Onsager's bound with moving nuclei: one of charge 4 and mass 1/2, with three of charge −1

In the 3D continuum and in atomic units, one particle of mass 1/2 and charge 4 and three of mass 1 and charge −1 interact by Coulomb forces alone. No exchange symmetry is imposed. Bound E, the bottom of the spectrum at zero total momentum.

Final and intermediate bounds are rounded outwards (lower ones down, upper ones up), with their coefficients rounded in the safe direction. Gaps come from the printed bounds.

1. Equal shares. Drop the repulsions, and let each particle split its kinetic energy equally among its attractive pairs. Each of the 3 pairs is a hydrogen atom, ak² − 4/r ≥ −16/(4a), where k is conjugate to r and a = 1/3 + 1/2 = 5/6. So E ≥ −48/(4·(5/6)) = −14.4.

2. Tuned shares. Write the momenta as Q for the positive particle and −Q/3 + vⱼ for the negative ones, where Σ vⱼ = 0. Let S′ = Σ vⱼ². The commutators of rᵢⱼ with −vⱼ and Q are 2/3 and 1 times the canonical one. The kinetic energy is S′/2 + 7Q²/6. Since (2/3)·0.646 + 427/750 = 1, k = −0.646vⱼ + (427/750)Q is conjugate to rᵢⱼ, and Σ k² ≤ 0.41732S′ + 0.97243Q². With a = 1.19, aΣ k² is at most the kinetic energy, term by term, so E ≥ −48/(4·1.19) = −1200/119 ≥ −10.09.

3. Onsager's argument. Split 1/r = w + s with s = δ/(e^(δr) − 1). At wavenumber cδ, w's Fourier transform is proportional to 1/c² − Σ 2n/(n² + c²)², which is positive (Mathieu). So Σ qᵢqⱼw ≥ 0 with i = j included, and w(0) = δ/2. The w terms of all pairs are at least −(16 + 3)δ/4. Of the s terms keep only the attractions, with the last step's a and Hulthén's ak² − 4s ≥ −(4 − aδ)²/(4a):
E ≥ −3(4 − 1.19δ)²/(4·1.19) − 19δ/4 ≥ −10.09 + 5δ/4 − 0.8925δ². At δ = 0.7, E ≥ −9.66.

4. A trial state. Form an atom. In a product of e^(−ζr) about a nucleus, the recoil's cross terms vanish, and the reduced mass is 1/3. Each pair repels by 5ζ/8.
With three particles attached, the energy 9ζ²/2 − 12ζ + 15ζ/8 is −729/128 at ζ = 9/8.
So E ≤ −729/128 ≤ −5.69.

Result: −9.66 ≤ E ≤ −5.69. Relative to the trial state's total binding, 5.69, the gaps are 153% (equal shares), 77.3% (tuned shares) and 69.8% (Onsager).

Second case. One particle of mass 1 and charge 4 and three of mass 1 and charge −1 interact by Coulomb forces alone.

1. Equal shares. Each of the 3 pairs is a hydrogen atom, ak² − 4/r ≥ −16/(4a), where k is conjugate to r and a = 1/6 + 1/2 = 2/3. So E ≥ −48/(4·(2/3)) = −18.

2. Tuned shares. The kinetic energy is S′/2 + 2Q²/3. Since (2/3)·0.75 + 0.5 = 1, k = −0.75vⱼ + 0.5Q is conjugate to rᵢⱼ, and Σ k² ≤ 0.5625S′ + 0.75Q². With a = 0.888, aΣ k² is at most the kinetic energy, term by term, so E ≥ −48/(4·0.888) = −500/37 ≥ −13.52.

3. Onsager's argument. The w terms of all pairs are at least −(16 + 3)δ/4.
E ≥ −3(4 − 0.888δ)²/(4·0.888) − 19δ/4 ≥ −13.52 + 5δ/4 − 0.666δ². At δ = 0.94, E ≥ −12.94.

4. A trial state. Form an atom. In a product of e^(−ζr) about a nucleus, the recoil's cross terms vanish, and the reduced mass is 1/2. Each pair repels by 5ζ/8.
With three particles attached, the energy 3ζ² − 12ζ + 15ζ/8 is −2187/256 at ζ = 27/16.
So E ≤ −2187/256 ≤ −8.54.

Result: −12.94 ≤ E ≤ −8.54. Relative to the trial state's total binding, 8.54, the gaps are 111% (equal shares), 58.3% (tuned shares) and 51.5% (Onsager).

Third case. One particle of mass 2 and charge 4 and three of mass 1 and charge −1 interact by Coulomb forces alone.

1. Equal shares. Each of the 3 pairs is a hydrogen atom, ak² − 4/r ≥ −16/(4a), where k is conjugate to r and a = 1/12 + 1/2 = 7/12. So E ≥ −48/(4·(7/12)) = −144/7 ≥ −20.58.

2. Tuned shares. The kinetic energy is S′/2 + 5Q²/12. Since (2/3)·0.838 + 331/750 = 1, k = −0.838vⱼ + (331/750)Q is conjugate to rᵢⱼ, and Σ k² ≤ 0.70225S′ + 0.58433Q². With a = 0.711, aΣ k² is at most the kinetic energy, term by term, so E ≥ −48/(4·0.711) = −4000/237 ≥ −16.88.

3. Onsager's argument. The w terms of all pairs are at least −(16 + 3)δ/4.
E ≥ −3(4 − 0.711δ)²/(4·0.711) − 19δ/4 ≥ −16.88 + 5δ/4 − 0.53325δ². At δ = 1.2, E ≥ −16.15.

4. A trial state. Form an atom. In a product of e^(−ζr) about a nucleus, the recoil's cross terms vanish, and the reduced mass is 2/3. Each pair repels by 5ζ/8.
With three particles attached, the energy 9ζ²/4 − 12ζ + 15ζ/8 is −729/64 at ζ = 9/4.
So E ≤ −729/64 ≤ −11.39.

Result: −16.15 ≤ E ≤ −11.39. Relative to the trial state's total binding, 11.39, the gaps are 80.7% (equal shares), 48.2% (tuned shares) and 41.8% (Onsager).

Fourth case. One particle of mass 4 and charge 4 and three of mass 1 and charge −1 interact by Coulomb forces alone.

1. Equal shares. Each of the 3 pairs is a hydrogen atom, ak² − 4/r ≥ −16/(4a), where k is conjugate to r and a = 1/24 + 1/2 = 13/24. So E ≥ −48/(4·(13/24)) = −288/13 ≥ −22.16.

2. Tuned shares. The kinetic energy is S′/2 + 7Q²/24. Since (2/3)·0.903 + 0.398 = 1, k = −0.903vⱼ + 0.398Q is conjugate to rᵢⱼ, and Σ k² ≤ 0.81541S′ + 0.47522Q². With a = 0.613, aΣ k² is at most the kinetic energy, term by term, so E ≥ −48/(4·0.613) = −12000/613 ≥ −19.58.

3. Onsager's argument. The w terms of all pairs are at least −(16 + 3)δ/4.
E ≥ −3(4 − 0.613δ)²/(4·0.613) − 19δ/4 ≥ −19.58 + 5δ/4 − 0.45975δ². At δ = 1.4, E ≥ −18.74.

4. A trial state. Form an atom. In a product of e^(−ζr) about a nucleus, the recoil's cross terms vanish, and the reduced mass is 0.8. Each pair repels by 5ζ/8.
With three particles attached, the energy 15ζ²/8 − 12ζ + 15ζ/8 is −13.66875 at ζ = 2.7.
So E ≤ −13.66875 ≤ −13.66.

Result: −18.74 ≤ E ≤ −13.66. Relative to the trial state's total binding, 13.66, the gaps are 62.2% (equal shares), 43.3% (tuned shares) and 37.2% (Onsager).